Casimir inequalities for a spin-(1, ½, ½) Heisenberg strip with three sites, one triangle and one square per cell

Each cell n ∈ ℤ has spins aₙ, bₙ and cₙ of lengths 1, ½ and ½ (ħ = 1), and

H = Σₙ [aₙ·bₙ + bₙ·aₙ₊₁ + aₙ·cₙ + cₙ·aₙ₊₂ + bₙ·bₙ₊₁ + cₙ·cₙ₊₁].

Bound the ground-state energy per cell, e, in exact rationals by adding angular momenta.

Bounds and percentage ranges are rounded outwards (lower ends down, upper ends up), but a fraction's decimal after ≈ is rounded to the nearest. The gap and percentages come from the printed bounds.

Averaged over n, let x = ⟨aₙ·bₙ + bₙ·aₙ₊₁⟩/2, y = ⟨aₙ·cₙ + cₙ·aₙ₊₂⟩/2, z = ⟨bₙ·bₙ₊₁⟩ and u = ⟨cₙ·cₙ₊₁⟩, so that e = 2x + 2y + z + u. A block here is two groups of spins, with one coupling inside each and one between them. The pairs in a group of total length A add up to [A(A + 1) − Σs(s + 1)]/2, and groups of lengths A ≥ B have a scalar product in [−B(A + 1), AB]. A block's lowest level, averaged over its images under the lattice's symmetries, is a linear inequality on the means, and a linear program combines these.

Single bonds give x ≥ −1, y ≥ −1, z ≥ −3/4 and u ≥ −3/4, so e ≥ −2 − 2 − 3/4 − 3/4 = −11/2 = −5.5.

Blocks of three spins:
- b₁·(a₁ + a₂) ≥ −½×(2 + 1), so x ≥ −3/4 (the last optimum had −1).
- With b₁ + b₂ of length 0 or 1, a₂·(b₁ + b₂) + 2 b₁·b₂ is at least 0 − 3/2 = −3/2 or −2 + 1/2 = −3/2, so x + z ≥ −3/4 (was −7/4).
- c₁·(a₁ + a₃) ≥ −½×(2 + 1), so y ≥ −3/4 (was −1).
- c₂·(c₁ + a₂) ≥ −½×(3/2 + 1), so y + u ≥ −5/4 (was −7/4).
Then e = x + (x + z) + y + (y + u) ≥ −3/4 − 3/4 − 3/4 − 5/4 = −7/2 = −3.5. An optimal point is x = −3/4, y = −3/4, z = 0, u = −1/2.

Blocks of four spins:
- c₁·(a₁ + c₂ + a₃) ≥ −½×(5/2 + 1), so 2y + u ≥ −7/4 (was −2).
Then e = x + (x + z) + (2y + u) ≥ −3/4 − 3/4 − 7/4 = −13/4 = −3.25. An optimal point is x = −3/4, y = −2/3, z = 0, u = −5/12. Such blocks of five or six gain nothing in x, y, z and u alone.

Bring in the uncoupled p = ⟨bₙ·cₙ + cₙ·bₙ₊₁⟩/2 and q = ⟨bₙ·cₙ₊₁ + cₙ·bₙ₊₂⟩/2, which must cancel in the end:
- (b₁ + a₂ + b₂ + c₂)² ≥ 3/4 (spin ½ or more) puts its six pairs' sum at or above (3/4 − 3×3/4 − 2)/2, so 2x + y + z + p + q ≥ −7/4.
- With c₁ + c₂ of length 0 or 1, −2 b₁·(c₁ + c₂) + c₁·c₂ is at least 0 − 3/4 = −3/4 or −1 + 1/4 = −3/4, so u − 2p − 2q ≥ −3/4.
Then e = (2x + y + z + p + q) + (1/2)(2y + u) + (1/2)(u − 2p − 2q) ≥ −7/4 − 7/8 − 3/8 = −3. An optimal point is x = −5/8, y = −3/4, z = 0, u = −1/4, p = 0, q = 1/4.

All two-group blocks of up to six among nine consecutive spins (ordered a₁, b₁, c₁, a₂, …), with 16 unknowns, give e ≥ −2.7884 from 15 inequalities, a separate certificate that is not printed. The uncoupled p and q were picked with hindsight, by trying subsets of the means in this program's certificate.

From above, take products of blocks in which two groups at full length are coupled to their least total spin. The projection theorem gives the moments, and a bond between blocks has their product. Periods of 1, 2 and 3 cells were searched.
- Single spins, repeated every cell: point a₁ up and b₁, c₁ down. Then x = −1/2, y = −1/2, z = 1/4 and u = 1/4, so e ≤ −3/2 = −1.5.
- Pairs, repeated every two cells: couple a₁ with b₁ to total spin ½, pointing up, so that ⟨a₁·b₁⟩ = −1, ⟨aᶻ₁⟩ = 2/3 and ⟨bᶻ₁⟩ = −1/6; likewise a₂ with b₂, pointing down; point c₂ up and c₁ down. Then x = (−2×1 + 2×1/9)/4 = −4/9, y = −1/3, z = −1/36 and u = −1/4, so e ≤ −11/6 ≈ −1.8333.
- Up to four spins, repeated every cell: couple a₁ with b₁ + c₁ (spin 1) to a singlet, so that, for example, ⟨a₁·b₁⟩ = −1. Then x = (−1 + 0)/2 = −1/2, y = (−1 + 0)/2 = −1/2, z = 0 and u = 0, so e ≤ −2.

Numerically, locally translation-invariant density matrices on 9 spins certify e ≥ −2.560 (0.6 s for the best cluster tried), and a matrix-product state of bond dimension 32 certifies e ≤ −2.409 (2 s). The gap between the rational bounds −2.7884 (from all two-group blocks) and −2 is 0.788, about 33% of |e| ≈ 2.409. By the numerical bounds, the rational lower bound's own error is 28 to 49% of that gap.

The matrix-product state has x = −0.6353, y = −0.6100, z = 0.1650, u = −0.0834, p = 0.1268 and q = 0.1251 (uncertified). Its excess over −3, which includes its own error, is the sum of each inequality's slack times its multiplier:

inequality | slack | multiplier | product
2x + y + z + p + q ≥ −7/4 | 0.2863 | 1 | 0.2863
2y + u ≥ −7/4 | 0.4466 | 1/2 | 0.2233
u − 2p − 2q ≥ −3/4 | 0.1628 | 1/2 | 0.0814

These products, from the rounded means, add up to 0.5910.

With coupling J on the u bonds, e = 2x + 2y + z + Ju. Keep to coupled pairs. Other blocks then matter too:
- c₂·(c₁ + a₂ + c₃ + a₄) ≥ −½×(3 + 1), so y + u ≥ −1.
- c₂·(c₁ + c₃) ≥ −½×(1 + 1), so u ≥ −1/2.

J | optimal x, y, z, u | e ≥
0 to 2 | −3/4, −3/4, 0, −1/4 | −3 − (1/4)J
2 to 4 | −3/4, −1/2, 0, −1/2 | −5/2 − (1/2)J